A nuclear rotor with two frozen quasiparticles at spin 11: bounds from sums of squares

A rigid core with rotational constants a_k = 4, 1, 4 carries a fixed angular momentum j = (11/2, 0, 13/2). Its energy is Σ a_k (S_k − j_k)², less the constant 290. On the 23 states of S = 11, with [S_x, S_y] = iS_z,
H = 4 S_x² + S_y² + 4 S_z² − 44 S_x − 52 S_z.
Bound the lowest eigenvalue E.

Bounds are rounded outwards (lower ones down, upper ones up). Gaps and percentages come from the printed numbers, unless stated otherwise.

A coherent state along the unit vector n has ⟨S_x²⟩ = 115.5 n_x² + 5.5, so ⟨H⟩ = 462 n_x² + 115.5 n_y² + 462 n_z² − 484 n_x − 572 n_z + 49.5. At n = (0.65, 0, √0.5775), E ≤ −237.78. At the unrounded minimum the curvatures of ⟨H⟩/S are 5.118 and 68.12, so harmonic fluctuations would lower its −237.793 by (√68.12 − √5.118)²/4, to −246.767 (uncertified). With m the projection on the unrounded best n, the states m = 10 and 9 lie 36.6 and 76.2 above m = 11, and |⟨11|H|9⟩| ≈ 22.8. Mixing m ≥ 9 gives E ≤ −244.090, m ≥ 7 gives E ≤ −245.339, m ≥ 3 gives E ≤ −245.540 and m ≥ −5 gives E ≤ −245.541.

Berezin–Lieb. H is an integral over coherent-state projectors, which resolve the identity, of a function found by S_x → 12 n_x and S_x² → 12·12.5 n_x² − 6. So E is at least that function's minimum on the sphere. The function is 600 n_x² + 150 n_y² + 600 n_z² − 528 n_x − 624 n_z − 54. Adding −150 (n² − 1) and completing squares, E ≥ −54 + 150 − 264²/450 − 312²/450 ≥ −275.20.

Real squares. Adding −1 times the Casimir S_x² + S_y² + S_z² = 132 gives H − 132 = 3 S_x² + 3 S_z² − 44 S_x − 52 S_z. Completing each square, E ≥ 132 − 22²/3 − 26²/3 ≥ −254.67. Equality would need the sharp values S_x ≈ 7.33 and S_z ≈ 8.67, against ΔS_x ΔS_y ≥ |⟨S_z⟩|/2 ≈ 4.335.

Complex squares are positive too, and bring in the commutators:
A = 3.21 S_x + 0.63 iS_y − 21.74, A†A = 10.3041 S_x² + 0.3969 S_y² − 139.5708 S_x − 2.0223 S_z + 472.6276,
B = 3.21 S_z − 0.52 iS_y − 25.685, B†B = 0.2704 S_y² + 10.3041 S_z² − 1.6692 S_x − 164.8977 S_z + 659.719225.
With −0.79 times the Casimir,
H − 104.28 = 3.21 S_x² + 0.21 S_y² + 3.21 S_z² − 44 S_x − 52 S_z = A†A/3.21 + B†B/3.21 + r S_y² − 21.74²/3.21 − 25.685²/3.21,
where r = 0.21 − 0.63²/3.21 − 0.52²/3.21 ≈ 0.0021 > 0. So E ≥ 104.28 − 21.74²/3.21 − 25.685²/3.21 ≥ −248.48.

Diagonalization gives E ≤ −245.54160, which is about 7.75 below the best coherent state's −237.793. Gaps are shares of that 7.75. The ground state's unrounded moments give ⟨A†A/3.21⟩ ≈ 1.3, ⟨B†B/3.21⟩ ≈ 1.6 and ⟨r S_y²⟩ ≈ 0.029. The harmonic estimate is too low by 16%. The best sums of squares of polynomials of degree d in the spin give these bounds, beside the (uncertified) moments of their dual solutions. Each row has its own certificate, which isn't printed, so d = 1 can beat the rounded squares above.
d | operators | E ≥ | gap | ⟨S_x²⟩ | ⟨S_y²⟩ | ⟨S_z²⟩ | ⟨S_x⟩ | ⟨S_z⟩ | time
1 | 4 | −248.43153 | 37% | 46.70 | 20.61 | 64.69 | 6.78 | 8.01 | 30 ms
2 | 9 | −245.54392 | 0.030% | 49.62 | 13.91 | 68.47 | 6.94 | 8.20 | 80 ms
3 | 16 | −245.54161 | 0.00013% | 49.63 | 13.90 | 68.48 | 6.94 | 8.20 | 0.2 s
exact | – | −245.54161 | – | 49.63 | 13.90 | 68.48 | 6.94 | 8.20 | –

For other spins, with the linear terms multiplied by S/11, the energy, that scale and each method's gap are below. The row S = 11 uses the figures above, and the others unrounded ones.
S | E ≤ | scale | Berezin–Lieb | real squares | d = 1 | d = 2
5/2 | −8.46 | 1.01 | 1065% | 273% | 130% | ≤0.01%
11/2 | −55.74 | 3.17 | 561% | 163% | 64% | 0.018%
11 | −245.54 | 7.75 | 383% | 118% | 37% | 0.030%
22 | −1023.97 | 17.8 | 296% | 94% | 23% | 0.031%
44 | −4173.87 | 39.2 | 255% | 77% | 14% | 0.024%